Four spinless fermions on a ring with a lattice of four wells

Four spinless fermions (ħ = m = 1) move in the continuum on a ring of circumference 10, with −5 ≤ x ≤ 5, in the potential v(x) = −0.5 cos(πx/1.25). They have the Rydberg-dressed repulsion w(r) = 0.5/[1 + r⁶] along the chord r = (10/π)|sin(πΔx/10)|. E is the lowest level without flux. What does a flux Φ of half a quantum do?

Bounds, including those on one-particle levels, are rounded outwards (lower ones down, upper ones up). Gaps come from the printed numbers.

The lowest one-particle levels are:
Φ | orbital | free wavenumber | energy to first order in v | certified at least
0 | 1 | 0 | 0 + 0 | −0.0392
0 | 2, 3 | ±(1/5)π | 0.1974 + 0 ± 0 | 0.1458, 0.1458
0 | 4, 5 | ±(2/5)π | 0.7896 + 0 ± 0.2500 | 0.5300, 1.0292
0 | 6, 7 | ±(3/5)π | 1.7765 + 0 ± 0 | 1.8069, 1.8069
½ | 1, 2 | ±(1/10)π | 0.0493 + 0 ± 0 | 0.0076, 0.0076
½ | 3, 4 | ±(3/10)π | 0.4441 + 0 ± 0 | 0.3607, 0.3607
½ | 5, 6 | ±(1/2)π | 1.2337 + 0 ± 0 | 1.2969, 1.2969
Dropping w gives E ≥ −0.0392 + 0.1458 + 0.1458 + 0.5300 = 0.7824.

A preliminary trial state gives E ≤ 0.92. Bazley's inequality w ≥ P[P(w + c)⁻¹P]⁻¹P − c holds for any projection P and shift c > 0. If P keeps the orbital products with energy under the cutoff 0.92 + 6c, all others stay at or above 0.92, and a finite matrix gives the bound. Projected singly, the pairs in the orbitals (1,2,3,4), even or odd under exchange, would trade means for harmonic means:
pair | number | ⟨w⟩ | 1/⟨1/(w + 0.05)⟩ − 0.05
(1,2) odd | 1 | 0.109 − 0.098 ≈ 0.011 | 0.004
(1,3) odd | 1 | 0.109 − 0.098 ≈ 0.011 | 0.004
(1,4) odd | 1 | 0.110 − 0.081 ≈ 0.029 | 0.011
(2,3) odd | 1 | 0.086 − 0.052 ≈ 0.034 | 0.012
(2,4) odd | 1 | 0.111 − 0.085 ≈ 0.026 | 0.008
(3,4) odd | 1 | 0.111 − 0.085 ≈ 0.026 | 0.008
First order is about 0.7824 + 0.011 + 0.011 + 0.029 + 0.034 + 0.026 + 0.026 ≈ 0.919. The cutoff 1.22 keeps one state and gives 0.830.

Rayleigh–Ritz gives upper bounds, and gaps are relative to w's effect, 0.131.
c | cutoff | states | lower | upper | gap | time
0.05 | 1.22 | 1 | 0.830 | 0.920 | 69% | 30 ms
0.15 | 1.82 | 4 | 0.857 | 0.920 | 48% | 30 ms
0.3 | 2.72 | 13 | 0.883 | 0.918 | 27% | 40 ms
0.7 | 5.12 | 62 | 0.9062 | 0.9145 | 6.3% | 50 ms
1.5 | 9.92 | 291 | 0.91249 | 0.91346 | 0.74% | 90 ms
3 | 18.92 | 1277 | 0.91322 | 0.91334 | 0.092% | 0.87 s
So 0.91322 ≤ E ≤ 0.91334.

The same method encloses the other state.
state | bound without w | main orbitals and weight | lower | upper | minus E
lowest level at Φ = ½ | 0.7366 | degenerate | 0.87488 | 0.87501 | [−0.03846, −0.03821]
The flux lowers the ground state by between 0.03821 and 0.03846.

Other repulsions give:
w | ground state at Φ = 0 | at Φ = ½ | shift
0.05/[1 + r⁶] | [0.79625, 0.79626] | [0.75134, 0.75135] | [−0.04492, −0.04490]
0.125/[1 + r⁶] | [0.81646, 0.81649] | [0.77278, 0.77281] | [−0.04371, −0.04365]
0.25/[1 + r⁶] | [0.84947, 0.84955] | [0.80772, 0.80779] | [−0.04183, −0.04168]
0.75/[1 + r⁶] | [0.97389, 0.97432] | [0.93845, 0.93891] | [−0.03587, −0.03498]